Local energies for the spin-1/2 XXZ model on an open chain of five sites

The bonds ⟨ij⟩ are 1–2, 2–3, 3–4, 4–5. H = Σ J [SᵢˣSⱼˣ + SᵢʸSⱼʸ + Δ SᵢᶻSⱼᶻ], in the sector whose total Sᶻ is N below its maximum. Enclose the lowest eigenvalue E₀ for
  (a) N = 2; J = 4 on 1–2, 4–5 and 8 elsewhere; Δ = −1/2
  (b) N = 2; J = 4; Δ = 3

Bounds are rounded outwards (lower ones down, upper ones up). Percentages come from the rounded numbers as printed.

(a) Turn sites 2 and 4 by π about z, which reverses the sign of the transverse terms (Marshall). No off-diagonal element is positive, so by Perron–Frobenius some ground state is nonnegative and has every symmetry. Up to the site permutation (1 5)(2 4), the amplitudes (with their weights) are ψ₁ on ↓↓↑↑↑ (2), ψ₂ on ↓↑↓↑↑ (2), ψ₃ on ↓↑↑↓↑ (2), ψ₄ on ↓↑↑↑↓ (1), ψ₅ on ↑↓↓↑↑ (2), ψ₆ on ↑↓↑↓↑ (1). The weight w counts the configurations that share an amplitude. H is symmetric for the squared norm Σ wψ², and ⟨H⟩ = Σ wψ(Hψ)/Σ wψ². On the amplitudes, H acts as
  (Hψ)₁ = −ψ₁ − 4ψ₂
  (Hψ)₂ = −4ψ₁ + 2ψ₂ − 4ψ₃ − 2ψ₅
  (Hψ)₃ = −4ψ₂ + ψ₃ − 2ψ₄ − 2ψ₆
  (Hψ)₄ = −4ψ₃ − ψ₄
  (Hψ)₅ = −2ψ₂ − 4ψ₆
  (Hψ)₆ = −4ψ₃ − 8ψ₅ + 3ψ₆
The row sums are −5, −8, −7, −5, −6, −9, so E₀ ≥ −9 (Gershgorin).

For any positive ψ, the lowest level is a weighted average of the entry-by-entry ratios Hψ/ψ, as the overlap of ψ with that nonnegative ground state shows. So the least ratio is a lower bound (Barta), while ⟨H⟩ is an upper bound. ψ = (3, 4, 4, 3, 4, 5) gives Hψ = (−19, −28, −28, −19, −28, −33), with ratios of about −6.33, −7, −7, −6.33, −7, −6.6. The least gives E₀ ≥ −7, and ⟨H⟩ = (−114 − 224 − 224 − 57 − 224 − 165)/(18 + 32 + 32 + 9 + 32 + 25) = −252/37 ≤ −6.8108.

ψ = (10, 14, 14, 10, 14, 17) gives Hψ = (−66, −96, −96, −66, −96, −117), with ratios of about −6.6, −6.86, −6.86, −6.6, −6.86, −6.88. The least gives E₀ ≥ −117/17 ≥ −6.8824, and ⟨H⟩ = (−1320 − 2688 − 2688 − 660 − 2688 − 1989)/(200 + 392 + 392 + 100 + 392 + 289) ≤ −6.8175.

ψ = (50, 73, 73, 50, 74, 90) gives Hψ = (−342, −494, −499, −342, −506, −614), with ratios of about −6.84, −6.77, −6.84, −6.84, −6.84, −6.82. The least gives E₀ ≥ −6.84, and ⟨H⟩ = (−34200 − 72124 − 72854 − 17100 − 74888 − 55260)/(5000 + 10658 + 10658 + 2500 + 10952 + 8100) ≤ −6.8192.

Hence −6.84 ≤ E₀ ≤ −6.8192, a gap of 0.36% of the trial energy's depth below the best unsymmetrized configuration (at −1). Numerically (uncertified) E₀ ≈ −6.8194, so the lower bound has over 99% of the slack.

(b) Now
  (Hψ)₁ = 6ψ₁ − 2ψ₂
  (Hψ)₂ = −2ψ₁ − 6ψ₂ − 2ψ₃ − 2ψ₅
  (Hψ)₃ = −2ψ₂ − 6ψ₃ − 2ψ₄ − 2ψ₆
  (Hψ)₄ = −4ψ₃
  (Hψ)₅ = −2ψ₂ − 2ψ₆
  (Hψ)₆ = −4ψ₃ − 4ψ₅ − 12ψ₆
The row sums are 4, −12, −12, −4, −4, −20, so E₀ ≥ −20.

ψ = (1, 1, 2, 1, 1, 6) gives Hψ = (4, −14, −28, −8, −14, −84), with ratios 4, −14, −14, −8, −14, −14. The least gives E₀ ≥ −14, and ⟨H⟩ = (8 − 28 − 112 − 8 − 28 − 504)/(2 + 2 + 8 + 1 + 2 + 36) = −224/17 ≤ −13.1764.

ψ = (1, 7, 17, 5, 9, 55) gives Hψ = (−8, −96, −236, −68, −124, −764), with ratios of about −8, −13.71, −13.88, −13.6, −13.78, −13.89. The least gives E₀ ≥ −764/55 ≥ −13.8910, and ⟨H⟩ = (−16 − 1344 − 8024 − 340 − 2232 − 42020)/(2 + 98 + 578 + 25 + 162 + 3025) ≤ −13.8755.

Hence −13.8910 ≤ E₀ ≤ −13.8755, a gap of 0.83% of the trial energy's depth below the best unsymmetrized configuration (at −12). Numerically E₀ ≈ −13.8768, so the lower bound has 92% of the slack.